Frustrating spins 1 on a polyhedron of 8 triangles and 1 quadrilateral

All 7 sites have spin s = 1. H = Σ J Sᵢ·Sⱼ over 14 bonds:
J = 3 on 1–2, 2–4, 2–6, 3–4, 3–6, 4–5, 5–6, 5–7
J = −1 on 1–4, 1–6, 4–7, 6–7
J = x on 2–3, 3–5
As x rises from 0, bound the first point x* at which the ground state's total spin changes.

Bounds are rounded outwards (lower ones down, upper ones up), and the intercepts and slopes of the states' lines are rounded up. Percentages come from the printed bounds.

Write H = A + xB. For x ≤ 0, Lieb–Mattis applies to the sublattices {1,4,6,7} and {2,3,5}, of spins 4×1 = 4 and 3×1 = 3, so S = 1. Let E be the lowest energy with S = 1, and F that of the other 7 sectors. Certified diagonalization (<0.1 s) gives, at x = 0:
S | multiplets | energy ≥ | slope ⟨B⟩ ≤
0 | 36 | −31.526 | 1.862
1 | 91 | −35.276 | 1.911
2 | 105 | −31.942 | 1.757
3 | 84 | −26.580 | 1.689
4 | 49 | −18.909 | 1.746
The 3 sectors left out have energy ≥ −8.703.

Split B into solvable pieces, with S(…) summing spins:
  S₃·S(2,5) ≥ −1×(2 + 1) = −3
So B ≥ −3. By Weyl, F ≥ −31.942 − 3x while E's state at x = 0 gives E ≤ −35.275 + 1.911x, so x* ≥ 3.333/4.911 ≥ 0.678.

E and F are concave, so they lie above their chords and below their states' lines ⟨A⟩ + x⟨B⟩. The spin holds while one of E's lines is under F's chords, and has changed once one of F's lines is under E's chords. A coarse scan first finds the spin changed at x = 3, so start there.
x = 3: E ≥ −29.704 with line −34.984 + 1.761x, and F ≥ −30.053 (S = 2) with line −27.715 − 0.778x.
  −34.984 + 1.761x minus F's chord is −3.042 at 0 and 0.352 at 3, so x* ≥ 3×3.042/3.394 ≥ 2.68.
  −27.715 − 0.778x minus E's chord is 7.561 at 0 and −0.345 at 3, so x* ≤ 3×7.561/7.906 ≤ 2.87.
x = 2.8: E ≥ −30.058 with line −35.049 + 1.784x, and F ≥ −29.905 (S = 2) with line −27.961 − 0.693x.
  [0, 2.8] is safe: at worst, at 2.8, −30.053 < −29.905.
  −34.984 + 1.761x minus F's chord is −0.1482 at 2.8 and 0.352 at 3, so x* ≥ 2.8 + 0.2×0.1482/0.5002 ≥ 2.8592.
  −27.961 − 0.693x minus E's chord is 0.1566 at 2.8 and −0.336 at 3, so x* ≤ 2.8 + 0.2×0.1566/0.4926 ≤ 2.8636.

So 2.8592 ≤ x* ≤ 2.8636. The width is 0.15% of the lower end, and Weyl's bound reached 24% of that end. To first order in x, S = 2 would cross at (−31.942 + 35.276)/(1.911 − 1.757) ≈ 21.6. Classical spins start to cant near 2.12. Further diagonalization finds a ground state with S = 2 at x = 2.87 and 3; S = 3 at x = 5 and 10.